Two equal rooms joined by one door

The hard box 0 < x < 12, 0 < y < 4 has a thin hard wall at x = 6, open for 0 < y < 1. Bound the lowest levels of the continuum −∇².

Bounds, including those on the lowest level's shift, are rounded outwards (lower ones down, upper ones up). Gaps and the shift come from the printed numbers.

Without the wall, the first levels are 5π²/72 = 0.6854 and 13π²/144 = 0.89100595. With the door shut, the first is 13π²/144 = 0.89100595. At energy E, the mode sin qy with q = mπ/4 has κ = √(q² − E), and with unit value at the wall and zero at both ends, its slope drops there by D = 2κ coth 6κ.

Weinstein's method lowers the levels by relaxing ψ = 0 on the wall to the single condition ∫gψ dy = 0. Take g = 2 on (1, 1.25) and 1 on (1.25, 4), so that G = ∫g sin qy dy = [2 cos(q) − cos(5q/4) − cos(4q)]/q. At E = 0.883:

m | κ | D | G | G²/D ≤
1 | 0.515897i | −22.31 | 2.366 | −0.2509
2 | 1.2587 | 2.517 | −0.393 | 0.0614
3 | 2.1607 | 4.321 | 0.240 | 0.0134
4 | 2.998 | 5.996 | −0.730 | 0.0889
5 | 3.813 | 7.626 | −0.155 | 0.0032
6 | 4.6177 | 9.235 | −0.408 | 0.0181
7 | 5.417 | 10.83 | 0.288 | 0.0077
8 | 6.213 | 12.43 | 0.159 | 0.0021
9 | 7.006 | 14.01 | 0.459 | 0.0151
10 | 7.798 | 15.60 | −0.010 | 0.0001

The later terms add at most 0.0214, for a total of at most −0.0195. A negative total means that the constraint removes the one level below E, so λ₁ ≥ 0.883. From above, let ψ solve −∇²ψ = Eψ in each room. Across the door it is piecewise linear, with 0 at the ends and 1 at 0.5. Its transform is F = [4 sin(q/2) − 2 sin(q)]/q². At E = 0.89:

m | κ | D | F | F²D ≤
1 | 0.5226373i | −181.2 | 0.1889 | −6.465
2 | 1.256 | 2.512 | 0.336 | 0.284
3 | 2.159 | 4.318 | 0.411 | 0.730
4 | 2.9966 | 5.993 | 0.4053 | 0.985
5 | 3.812 | 7.6240 | 0.33134 | 0.838
6 | 4.617 | 9.234 | 0.2174 | 0.437
7 | 5.416 | 10.83 | 0.0974 | 0.103
9 | 7.005 | 14.01 | −0.059 | 0.049
10 | 7.797 | 15.59 | −0.0783 | 0.096
11 | 8.588 | 17.18 | −0.0685 | 0.081

The modes that the table skips have F = 0. The later terms add at most 0.121, for a total of at most −2.741. This has the sign of ∫|∇ψ|² − Eψ², so λ₁ ≤ 0.89. With several functions of each kind the sums become matrices, whose negative eigenvalues count the levels. The first row below starts afresh, with a constant g on each piece of wall and a single hat function in each door, and later rows subdivide these, most finely near the wall's tips. Levels that the first row already fixes to within 0.05% are left out.

functions g, ψ | λ₁ | λ₃ | λ₅ | λ₁'s gap/shift | time
1, 1 | 0.8812 to 0.8893 | 1.664 to 1.707 | 2.51 to 2.74 | 301% | 0.1 s
4, 2 | 0.8869 to 0.8888 | 1.696 to 1.704 | 2.726 to 2.733 | 71% | 0.1 s
8, 5 | 0.88810 to 0.88840 | 1.701 to 1.703 | 2.729 to 2.732 | 11% | 0.1 s
16, 12 | 0.888284 to 0.888313 | 1.701 to 1.702 | 2.731 to 2.732 | 1.1% | 0.2 s

The shift of λ₁ from the shut room is 0.002692 to 0.002722, and the table divides by the first. This shift is also the splitting from the lowest odd state, since that ignores the door.